C–H stretches of propargyl azide with 3 quanta

In propargyl azide (SMILES C#CCN=[N+]=[N-]), with the dihedral C–C–N–N near 180°, take 2 C–H bonds that share their C atom, namely those of the CH₂ group, and no other motion. With Δrᵢ a bond's extension and Morse parameters a = 1.99 Å⁻¹, let xᵢ = aᵢΔrᵢ ∈ ℝ, pᵢ = −i∂/∂xᵢ and yᵢ = 1 − exp(−xᵢ). Masses, angles and B3LYP/def2-SVP force constants, rounded, give in cm⁻¹

H = 71.8(p₁² + p₂²) − 3.21p₁p₂ + 31800(y₁² + y₂²) + 710y₁y₂.

With eigenvalues E₀ ≤ E₁ ≤ … counted by multiplicity, enclose the cluster E₆ to E₉, in which the bonds share 3 quanta. All claims are about this model, not about experiment.

Bounds, including derived ones and the highest Ritz value, are rounded outwards (lower ones down, upper ones up), and the fraction paid for each cross term is rounded up. Percentages come from the printed numbers.

Uncoupled, the Morse levels are 3022.079(v + ½) − 71.8(v + ½)². In products of those states the cluster's diagonal energies are 11193.6 for |30⟩, |03⟩; 11484.0 for |21⟩, |12⟩. Moving one quantum gives elements such as ⟨30|H|21⟩ = −25.1 and ⟨21|H|12⟩ = −29.1; for harmonic bonds 1 and 2 with a single quantum it would be −1.605·21.05 + 355/21.05 = −16.9, where 21.05 is √(31800/71.8). The eigenvalues of this block are the usual local-mode estimate, and are not bounds.

To count levels, pay for each cross term out of its two squares (2|ab| ≤ a² + b²). That leaves 0.977 of the pᵢ² terms and 0.988 of the yᵢ² terms, so H is at least a sum of Morse oscillators with levels 2969.146(v + ½) − 70.1486(v + ½)². It gives E₆ ≥ 10999.7, which is 190 too low. But it has just 10 states with at most 3 quanta, and the lowest of the others, |04⟩, proves E₁₀ ≥ 13407.6.

That is 1892 above the highest Ritz value in those 10 products, 11515.64, so Temple's inequality, with that Ritz vector's variance, gives E₉ ≥ 11508.91. For the other levels it would divide by spacings inside the cluster. Lehmann's method needs only the outer gap: if (H − λ)(H − 13407.6) is negative on a j-dimensional space, then E_(10−j) > λ. The table gives the distance between Lehmann's and Ritz's bounds before rounding (but with their floating-point margins), for three levels and for the widest in the cluster, which is also given relative to the cluster's spread of 324.

quanta in the basis | functions | E₀ | E₆ | E₉ | widest | widest/spread | time
≤ 3 | 10 | 0.0020 | 4.0 | 6.7 | 6.9 | 2.1% | 20 ms
≤ 5 | 21 | 2.4×10⁻⁵ | 0.72 | 0.65 | 1.5 | 0.46% | 20 ms
≤ 7 | 36 | 8.4×10⁻⁷ | 0.022 | 0.017 | 0.032 | 0.0099% | 30 ms
≤ 9 | 55 | 1.7×10⁻⁷ | 0.0010 | 0.00081 | 0.0011 | 0.00034% | 40 ms

The best enclosures are 2986.16403 ≤ E₀ ≤ 2986.16404 and the following. The last column is the Ritz state's weight on products with all quanta in one bond, uncertified.

level | enclosure | block's eigenvalue | which is | weight
E₆ | [11189.3465, 11189.3476] | 11190.94 | too high | 0.99
E₇ | [11190.3065, 11190.3077] | 11191.90 | too high | 0.99
E₈ | [11455.9403, 11455.9415] | 11457.60 | too high | 0.01
E₉ | [11513.3134, 11513.3143] | 11514.85 | too high | 0.01

The same calculation encloses the lower clusters. The lowest 2 levels of a cluster span [31.438, 31.439] with 1 quantum, [7.5019, 7.5021] with 2 and [0.9589, 0.9612] with 3. So for these C–H bonds the span provably shrinks from 1 to 3 quanta.

Gaps and ratios use the printed bounds unless stated. Intermediate decimals and uncertified values are each rounded from full precision.